Contact forces on a line: energy bounds for AAABBB with masses 3 : 1

Particles on a continuous line, at zero total momentum, have H = Σpᵢ²/2mᵢ − Σgᵢⱼ δ(xᵢ − xⱼ), with ħ = 1, masses m_A = 3 and m_B = 1, and couplings g_AA = −1, g_AB = 3 and g_BB = 1. Like particles are bosons. Bound the bottom E of the spectrum of AAABBB, and test its stability.

Bounds given as decimals are rounded outwards (lower ones down, upper ones up), and decimal values of ε down. Percentages come from the printed numbers.

Pairs. If the kinetic energy is shared out as Σaᵢⱼpᵢⱼ², with pᵢⱼ conjugate to xᵢ − xⱼ, each attractive pair contributes at least −g²/4a. With μ the reduced mass, the naive a = 1/(10μ) drops the pairs' overall motion, and Hall and Post's a = (mᵢ + mⱼ)/(2μΣm) does not. Their optimized version also mixes spectators' momenta into each pᵢⱼ (particles are numbered alphabetically). Percentages are gaps to the best upper bound, relative to its size.
The attractive pairs AB and BB get a = (2/15, 1/5) and E ≥ 9 × (−135/8) + 3 × (−5/4) = −1245/8 (232%), or a = (2/9, 1/6) and E ≥ 9 × (−81/8) + 3 × (−3/2) = −765/8 (104%). With p₁₄ = (p₁ − p₄)/2 + (12/149)(p₂ + p₃) + (191/1192)(p₅ + p₆) and p₄₅ = (p₄ − p₅)/2, the shares can be a = (0.31448, 0.11831), rounded down, and E ≥ −70.74 (51%).

Orderings. Cut space into the orderings of the particles, and split each contact's g into shares y and y′ for the two orderings that meet there. In one ordering, give the particles numbers u that step up by y from left to right. Completing the squares |∂ᵢΨ + 2mᵢuᵢΨ|², with Σmu shifted to 0, absorbs those shares and leaves the energy ε = −2[Σmu² − (Σmu)²/Σm], so E ≥ min ε. One choice is y = g/2. Another is Barta's, 2mᵢuᵢ = −∂ᵢ ln ψ for ψ = exp(−Σκᵢⱼ|xᵢ − xⱼ|) with κ = μg, and then ε is ψ's local energy. Mirror images are counted together.
Here κ = −3/2 (AA), 9/4 (AB) and 1/2 (BB).
ordering | ε for y = g/2 | 2mu from ψ | its ε
AAABBB | −113/8 | −15/4, −27/4, −39/4, 23/4, 27/4, 31/4 | −761/8
AABABB | −1763/24 | −15/4, −27/4, 5/4, −21/4, 27/4, 31/4 | −545/8
AABBAB | −1619/24 | −15/4, −27/4, 5/4, 9/4, −3/4, 31/4 | −347/8
AABBBA | −473/8 | −15/4, −27/4, 5/4, 9/4, 13/4, 15/4 | −167/8
ABAABB | −1235/24 | −15/4, −13/4, −9/4, −21/4, 27/4, 31/4 | −527/8
ABABAB | −1233/8 | −15/4, −13/4, −9/4, 9/4, −3/4, 31/4 | −329/8
ABABBA | −3419/24 | −15/4, −13/4, −9/4, 9/4, 13/4, 15/4 | −149/8
ABBAAB | −1307/24 | −15/4, −13/4, −9/4, 9/4, −3/4, 31/4 | −329/8
BAAABB | −89/8 | −31/4, 3/4, −9/4, −21/4, 27/4, 31/4 | −707/8
BAABAB | −1499/24 | −31/4, 3/4, −9/4, 9/4, −3/4, 31/4 | −509/8
Halving is limited by ABABAB, where u = (0, 3/2, 3, 9/2, 6, 15/2) and E ≥ −2[855/4 − (81/2)²/12] = −1233/8 (229%). Barta's choice is limited by AAABBB, and gives E ≥ −761/8 (103%).

Best shares. Maximizing min ε, with y + y′ ≥ g at each contact, is a convex problem, whose solution is rounded here. The last column compares its multipliers with the orderings' probabilities in the best one-term trial state, each rounded so that they add up to 1.
ordering | y | ε | probability
AAABBB | −0.5, −0.5, 3.19, 0.5, 0.5 | −49.80 | 0.078 / 0.049
AABABB | −0.5, 1.45, −0.19, 2.77, 0.5 | −49.80 | 0.094 / 0.073
AABBAB | −0.5, 1.74, 0.5, 0.23, 2.46 | −49.89 | 0.088 / 0.095
AABBBA | −0.5, 1.96, 0.5, 0.5, 0.54 | −49.72 | 0.054 / 0.089
ABAABB | −0.12, 1.55, −0.5, 3.05, 0.5 | −49.68 | 0.110 / 0.095
ABABAB | −0.01, 1.26, 1.19, −0.05, 2.65 | −50.00 | 0.107 / 0.124
ABABBA | 0.12, 1.04, 1.5, 0.5, 0.35 | −49.82 | 0.068 / 0.116
ABBAAB | 0.26, 0.5, 1.81, −0.5, 2.88 | −49.70 | 0.102 / 0.124
BAAABB | 3.12, −0.5, −0.5, 3.19, 0.5 | −49.79 | 0.147 / 0.102
BAABAB | 3.01, −0.5, 1.5, −0.19, 2.74 | −49.75 | 0.152 / 0.133
So E ≥ −50.00, and with six decimals in y, E ≥ −49.79 (6.4%, 0.08 s).

Upper bounds. The state exp(−Σ c × gap between neighbours) is continuous if each rate c depends only on the two groups that the gap separates, and an ordering then has weight Π1/c, as does its mirror image.
Barta's ψ has c = 15/4 (A|AABBB), 31/4 (B|AAABB), 21/2 (AA|ABBB), 7 (AB|AABB), 29/2 (BB|AAAB), 81/4 (AAA|BBB) and 37/4 (AAB|ABB), and the weighted mean of its ε gives E ≤ −38.24. Rates (7.3, 6.8, 13, 10, 13, 18, 12) give −46.14, and a sum of six such terms gives −46.81 (3.9 s).

Result. The same method bounds the fragments, whose energies are the break-up thresholds. For the whole cluster, −49.79 ≤ E ≤ −46.81. The thresholds obey E(AABBB) ≥ −31.83, E(AAABB) ≥ −27.61, E(AABB) + E(AB) ≥ −21.23 and E(ABB) + E(AAB) ≥ −15.57, and the rest are no lower than the last, so AAABBB is stable by at least 14.